Local energies of the pair of XX chains with Ising rungs

Each cell n ∈ ℤ has two spins ½, with Pauli matrices (Xₙ, Yₙ, Zₙ) and (X′ₙ, Y′ₙ, Z′ₙ), and

H = Σₙ [XₙXₙ₊₁ + YₙYₙ₊₁ + X′ₙX′ₙ₊₁ + Y′ₙY′ₙ₊₁ − 0.5 ZₙZ′ₙ].

Bound the ground-state energy per cell, e, by Barta's inequality with Jastrow functions.

Bounds are rounded outwards (lower ones down, upper ones and ⟨H⟩ up), but a fraction's decimal after ≈ is rounded to the nearest. Gaps come from the printed bounds.

Turning sites 1, 1′, 3, 3′, … by π about z leaves no positive off-diagonal element. The ground state is then nonnegative, so for any ψ > 0, e is an average of the local energy Hψ/ψ per cell over configurations, and at least its minimum. A pattern lists the sites in the order 1, 1′, 2, … and repeats.

For ψ = 1 the local energy is −0.5 on ↑↑, 0.5 on ↑↓, −2 on ↑↑↑↓, −4.5 on ↑↑↓↓, −3.5 on ↑↓↓↑ and −19/6 on ↑↑↑↑↓↓, and a search of all patterns finds nothing lower than −4.5.

For ψ = Πₙ u^((1/2) Z′ₙZₙ₊₁), lowering Zₙ and raising Zₙ₊₁ multiplies ψ by u^(−Z′ₙ₋₁ + Z′ₙ); lowering Z′ₙ and raising Z′ₙ₊₁, by u^(−Zₙ₊₁ + Zₙ₊₂) (with the values before the move).

pattern | local energy | at u = 15/16
↑↑ | −0.5 | −0.5000
↑↓ | 0.5 | 0.5000
↑↑↑↓ | −2 | −2.0000
↑↑↓↓ | −0.5 − 4u² | −4.0156
↑↓↓↑ | 0.5 − 4u⁻² | −4.0511
↑↑↑↓↓↓ | −1.5 − (4/3)u⁻² | −3.0170

Each piece of the local energy depends on at most four consecutive spins, so a configuration is a path through overlapping words, and the lowest is a cycle. The table shows a few, including the lowest from a search of them all, the pattern ↑↓↓↑, so e ≥ −1823/450 ≈ −4.0511.

For ψ = Πₙ u^((1/2) ZₙZ′ₙ) v^((1/2) (ZₙZₙ₊₁ + Z′ₙZ′ₙ₊₁)), lowering Zₙ and raising Zₙ₊₁ multiplies ψ by u^(−Z′ₙ + Z′ₙ₊₁) v^(−Zₙ₋₁ + Zₙ₊₂); lowering Z′ₙ and raising Z′ₙ₊₁, by u^(−Zₙ + Zₙ₊₁) v^(−Z′ₙ₋₁ + Z′ₙ₊₂).

pattern | local energy | at u = 12/11, v = 11/13
↑↑ | −0.5 | −0.5000
↑↓ | 0.5 | 0.5000
↑↑↑↓ | −2v² | −1.4320
↑↑↓↓ | −0.5 − 4u⁻²v² | −2.9065
↑↓↓↑ | 0.5 − 4u²v² | −2.9083
↑↑↑↑↓↓↓↓ | −0.5 − 2u⁻²v⁻² | −2.8472
↑↓↑↓↓↑↓↑ | 0.5 − 2u²v⁻² | −2.8244

With words of seven spins, the search finds no cycle below the pattern ↑↓↓↑, so e ≥ −983/338 ≈ −2.9083.

A matrix-product state of bond dimension 32 gives e ≤ −2.579. Each row below optimizes one factor for every product of z components of its type and of even degree. Distances count places in the order above. The factors printed above were simplified, so a row of the same type can do better. A gap is the distance to −2.579 as a fraction of |e| ≈ 2.579.

products | factors | e ≥ | gap | some lowest patterns | ⟨H⟩ in ψ | time
pairs, distance ≤ 1 | 2 | −4.032 | 56% | ↑↑↓↓, ↑↓↓↑ | −2.011 | 0.01 s
pairs, distance ≤ 2 | 4 | −2.873 | 11% | ↑↑↓↓, ↑↓↓↑, ↑↑↑↑↓↓↓↓ | −2.301 | 0.01 s
pairs, distance ≤ 3 | 6 | −2.873 | 11% | ↑↑↓↓, ↑↓↓↑, ↑↑↑↑↓↓↓↓ | −2.301 | 0.01 s
pairs, distance ≤ 4 | 8 | −2.873 | 11% | ↑↑↓↓, ↑↓↓↑, ↑↑↑↑↓↓↓↓ | −2.262 | 0.05 s
pairs, distance ≤ 5 | 10 | −2.873 | 11% | ↑↑↓↓, ↑↓↓↑, ↑↑↑↑↓↓↓↓ | −2.255 | 0.1 s
pairs, distance ≤ 6 | 12 | −2.744 | 6.4% | ↑↓↓↑, ↑↑↑↑↓↓↓↓, ↑↓↑↓↓↑↓↑ | not computed | 0.7 s
degree ≤ 4, distance ≤ 3 | 8 | −2.862 | 11% | ↑↑↓↓, ↑↓↓↑, ↑↑↑↑↓↓↓↓ | −2.303 | 0.03 s
degree ≤ 4, distance ≤ 4 | 16 | −2.862 | 11% | ↑↑↓↓, ↑↓↓↑, ↑↑↑↑↓↓↓↓ | −2.266 | 0.06 s

So local energies and that state give −2.744 ≤ e ≤ −2.579. The lower bound comes from the optimized factors of the row “pairs, distance ≤ 6”, by a separate certificate that is not printed. For comparison, locally translation-invariant density matrices on eight spins give e ≥ −2.862 (0.7 s), a gap of 0.283, which is 1.7 times wider than the 0.165 of local energies.